Is there a gap in a chain of 4 species with biased exchange?

Each site of an infinite chain has the states |0⟩, |1⟩, |2⟩, |3⟩, and H = Σhᵢ, where hᵢ acts on 2 consecutive sites as 2P₁ + 3P₂ + 3P₃ + 2P₄ + P₅ + 3P₆, with orthogonal projectors on
P₁: 2|01⟩ − 3|10⟩
P₂: 2|02⟩ − 3|20⟩
P₃: |03⟩ − 2|30⟩
P₄: |12⟩ − 2|21⟩
P₅: |13⟩ − 3|31⟩
P₆: |23⟩ − 3|32⟩
Bound Δ, the infimum of the positive spectrum over all finite defects and domain walls between zero-energy states.

All bounds are rounded outwards (lower ones down, upper ones up). The factor after “at least” comes from the printed bounds, and is rounded down.

The moves conserve the counts N(1), N(2) and N(3). Up to period 3, the repeating patterns on which no term acts are 0, 1, 2 and 3.

Upper bounds. H maps a finite defect in such patterns only to other shapes and positions of it, and any positive level among these is at least Δ (z is the Bloch phase per step, tried at ±1). A search of hundreds of defects for low levels gave these examples:
- …000 3 000… only hops, in steps of 1. On it 5H = 15 − 6z − 6z⁻¹. At z = 1 this is 3/5.
- …000 2 000… only hops, in steps of 1. On it 13H = 39 − 18z − 18z⁻¹. At z = 1 this is 3/13.
- …000 1 000… only hops, in steps of 1. On it 13H = 26 − 12z − 12z⁻¹. At z = 1 this is 2/13.

On 3 sites, h₁+h₂ splits the strings on which it acts into connected classes. Those with the lowest nonzero levels are:
001 010 100 (and 1 more with this spectrum): [[8,−12,0], [−12,26,−12], [0,−12,18]]/13, eigenvalues 0, 14/13, 38/13
012 021 102 120 201 210: [[66,−52,−60,0,0,0], [−52,164,0,0,−90,0], [−60,0,150,−90,0,0], [0,0,−90,161,0,−52], [0,−90,0,0,175,−60], [0,0,0,−52,−60,194]]/65, eigenvalues 0, 1.12, 1.34, 3.06, 3.87, …
013 031 103 130 301 310: [[93,−39,−120,0,0,0], [−39,195,0,0,−156,0], [−120,0,258,−156,0,0], [0,0,−156,325,0,−39], [0,−156,0,0,392,−120], [0,0,0,−39,−120,297]]/130, eigenvalues 0, 0.747, 1.44, 2.13, 3.59, …
112 121 211 (and 1 more with this spectrum): [[2,−4,0], [−4,10,−4], [0,−4,8]]/5, eigenvalues 0, 6/5, 14/5
113 131 311 (and 1 more with this spectrum): [[1,−3,0], [−3,10,−3], [0,−3,9]]/10, eigenvalues 0, 7/10, 13/10
123 132 213 231 312 321: [[7,−9,−8,0,0,0], [−9,28,0,0,−3,0], [−8,0,17,−3,0,0], [0,0,−3,12,0,−9], [0,−3,0,0,13,−8], [0,0,0,−9,−8,43]]/10, characteristic polynomial x(400x⁵ − 4800x⁴ + 21000x³ − 41568x² + 37097x − 12012), eigenvalues 0, 0.812, 1.18, 2.07, 3.22, …

Lower bounds. Let εₘ be the least nonzero level of m consecutive terms with open ends. Terms more than 1 apart commute, so their products are ≥ 0, and ‖h‖ ≤ 3. Squaring the block and adding its translates, as Knabe did, then gives Δ ≥ (mεₘ − 3)/(m − 1), which no length below makes positive. A semidefinite program also finds a γ for which H² − γH splits into positive m-term pieces and positive distant products, so Δ ≥ γ.
m | largest matrix | εₘ ≥ | in the class of | unknowns in the program | γ | seconds
2 | 6 | 7/10 | 113 | 6 | 0.153846 | 0.08
3 | 24 | 0.5757 | 1113 | – | not run | 0.05
4 | 60 | 0.5064 | 00001 | – | not run | 0.1
5 | 180 | 0.4011 | 000001 | – | not run | 0.3

A short certificate, checked exactly, is M = {h₁,h₂} + ΣᵢΣ_P aᵢ(P) g(P) Pᵢ ≥ 0, where h = Σg(P) P:
projector | g | a₁, a₂ | g − Σa
P₁ | 2 | 12/13, 12/13 | 2/13
P₂ | 3 | 4/3, 59/39 | 2/13
P₃, P₆ | 3 | 3/2, 35/26 | 2/13
P₄ | 2 | 1/2, 35/26 | 2/13
P₅ | 1 | 1/2, 9/26 | 2/13
The anticommutators have total weight 1 at distance 1, as in H², and farther terms commute and have products ≥ 0. So the translates of M add up to at most H² − (2/13)H, and Δ ≥ 2/13. On the tightest classes of connected states on which a term acts, M is
001 010 100 (and 1 more with this spectrum): [[96,−240,144], [−240,600,−360], [144,−360,216]]/169, eigenvalues 0 (×2), 912/169
002 020 200 (and 1 more with this spectrum): [[236,−570,324], [−570,1387,−798], [324,−798,468]]/169, eigenvalues 0, 0.0575, 12.3
012 021 102 120 201 210: [[1351,−1950,−1752,1080,936,0], [−1950,5356,624,0,−4152,1080], [−1752,624,4420,−3858,0,936], [1080,0,−3858,4228,624,−2678], [936,−4152,0,624,4980,−3588], [0,1080,936,−2678,−3588,5500]]/845, eigenvalues 0, 0.0456, 0.0979, 5.89, 9.49, …
013 031 103 130 301 310: eigenvalues 0, 0.0203, 0.254, 2.53, 7.55, …
023 032 203 230 302 320: eigenvalues 0, 0.357, 0.485, 10.4, 10.7, …
112 121 211 (and 1 more with this spectrum): [[175,−454,208], [−454,1181,−546], [208,−546,260]]/325, characteristic polynomial x(8125x² − 40400x + 903), eigenvalues 0, 0.0225, 4.95
113 131 311 (and 1 more with this spectrum): [[45,−174,117], [−174,704,−546], [117,−546,585]]/1300, characteristic polynomial x(32500x² − 33350x + 2457), eigenvalues 0, 0.0799, 0.946
123 132 213 231 312 321: [[1097,−2160,−936,312,351,0], [−2160,5492,936,0,−1404,312], [−936,936,1501,−876,0,351], [312,0,−876,1692,936,−4680], [351,−1404,0,936,2221,−5144], [0,312,351,−4680,−5144,19297]]/1300, eigenvalues 0, 0.0296, 0.283, 1.62, 5.30, …

The certificate meets the last defect's level, so Δ = 2/13 exactly. The level ε₅ exceeds Δ by a factor of at least 2.6.